Frustrating spins 5/2 on a triangulated polyhedron with 6 vertices

All 6 sites have spin s = 5/2. H = Σ J Sᵢ·Sⱼ over 12 bonds:
J = 1 on 1–2, 2–3, 2–6, 3–4, 4–5, 4–6
J = x on 1–3, 1–6, 2–4, 3–5, 3–6, 5–6
As x rises from 0, bound the first point x* at which the ground state's total spin changes.

Bounds are rounded outwards (lower ones down, upper ones up), and the intercepts and slopes of the states' lines are rounded up. Percentages come from the printed bounds.

Write H = A + xB. For x ≤ 0, Lieb–Mattis applies to the sublattices {1,3,5,6} and {2,4}, of spins 4×5/2 = 10 and 2×5/2 = 5, so S = 5. Let E be the lowest energy with S = 5, and F that of the other 15 sectors. Certified diagonalization (0.8 s) gives, at x = 0:
S | multiplets | energy ≥ | slope ⟨B⟩ ≤
1 | 315 | −34.422 | 14.547
2 | 475 | −36.517 | 19.925
3 | 575 | −38.493 | 25.367
4 | 609 | −40.373 | 30.889
5 | 581 | −42.168 | 36.485
6 | 505 | −37.793 | 36.331
7 | 405 | −32.675 | 36.140
8 | 300 | −26.799 | 35.948
The 8 sectors left out have energy ≥ −32.165.

Split B into solvable pieces, with S(…) summing spins:
  0.5 S(1,5)·S(3,6) ≥ −0.5×5×(5 + 1) = −15
  0.25 S(1,3,6)² ≥ 0.25×(1/2)×(3/2) = 0.1875; likewise S(3,5,6)²
  S₂·S₄ ≥ −(5/2)×(5/2 + 1) = −8.75
Pairs in several pieces get their full J: 2×0.5 = 1 on 1–3, 3–6 (and pairs equivalent by symmetry). Subtract the squares' s(s+1) terms, 1.5×8.75 = 13.125. So B ≥ −15 + 2×0.1875 − 8.75 − 13.125 = −36.5. By Weyl, F ≥ −40.373 − 36.5x while E's state at x = 0 gives E ≤ −42.167 + 36.485x, so x* ≥ 1.794/72.985 ≥ 0.0245.

E and F are concave, so they lie above their chords and below their states' lines ⟨A⟩ + x⟨B⟩. The spin holds while one of E's lines is under F's chords, and has changed once one of F's lines is under E's chords. A coarse scan first finds the spin changed at x = 0.5, so start there.
x = 0.5: E ≥ −24.693 with line −39.684 + 29.984x, and F ≥ −29.834 (S = 0) with line −28.234 − 3.198x.
  −42.167 + 36.485x minus F's chord is −1.794 at 0 and 5.9095 at 0.5, so x* ≥ 0.5×1.794/7.7035 ≥ 0.11.
  −28.234 − 3.198x minus E's chord is 13.934 at 0 and −5.14 at 0.5, so x* ≤ 0.5×13.934/19.074 ≤ 0.37.
x = 0.2: E ≥ −34.933 with line −42.087 + 35.779x, and F ≥ −34.288 (S = 4) with line −40.252 + 29.829x.
  [0, 0.2] is safe: at worst, at 0.2, −34.931 < −34.288.
  −42.087 + 35.779x minus F's chord is −0.6432 at 0.2 and 5.6365 at 0.5, so x* ≥ 0.2 + 0.3×0.6432/6.2797 ≥ 0.23.
  −40.252 + 29.829x minus E's chord is 0.6468 at 0.2 and −0.6445 at 0.5, so x* ≤ 0.2 + 0.3×0.6468/1.2913 ≤ 0.36.
x = 0.3: E ≥ −31.386 with line −41.912 + 35.089x, and F ≥ −31.351 (S = 4) with line −39.997 + 28.825x.
  [0.2, 0.3] is safe: at worst, at 0.3, −31.385 < −31.351.
  −41.912 + 35.089x minus F's chord is −0.0343 at 0.3 and 5.4665 at 0.5, so x* ≥ 0.3 + 0.2×0.0343/5.5008 ≥ 0.3012.
  −39.997 + 28.825x minus E's chord is 0.0365 at 0.3 and −0.8915 at 0.5, so x* ≤ 0.3 + 0.2×0.0365/0.928 ≤ 0.3079.
x = 0.31: E ≥ −31.0352 with line −41.8838 + 34.9957x, and F ≥ −31.0627 (S = 4) with line −39.9569 + 28.6915x.
  −41.8838 + 34.9957x minus F's chord is −0.03409 at 0.3 and 0.027567 at 0.31, so x* ≥ 0.3 + 0.01×0.03409/0.061657 ≥ 0.3055.
  −39.9569 + 28.6915x minus E's chord is 0.03655 at 0.3 and −0.027335 at 0.31, so x* ≤ 0.3 + 0.01×0.03655/0.063885 ≤ 0.3058.

So 0.3055 ≤ x* ≤ 0.3058. The width is 0.098% of the lower end, and Weyl's bound reached 8.0% of that end. To first order in x, S = 4 would cross at (−40.373 + 42.168)/(36.485 − 30.889) ≈ 0.321. Classical spins start to cant near 0.293. Further diagonalization finds a ground state with S = 4 at x = 0.307; S = 0 at x = 0.5; S = 1 at x = 1 and 1.5; S = 0 at x = 2, 3, 5 and 10.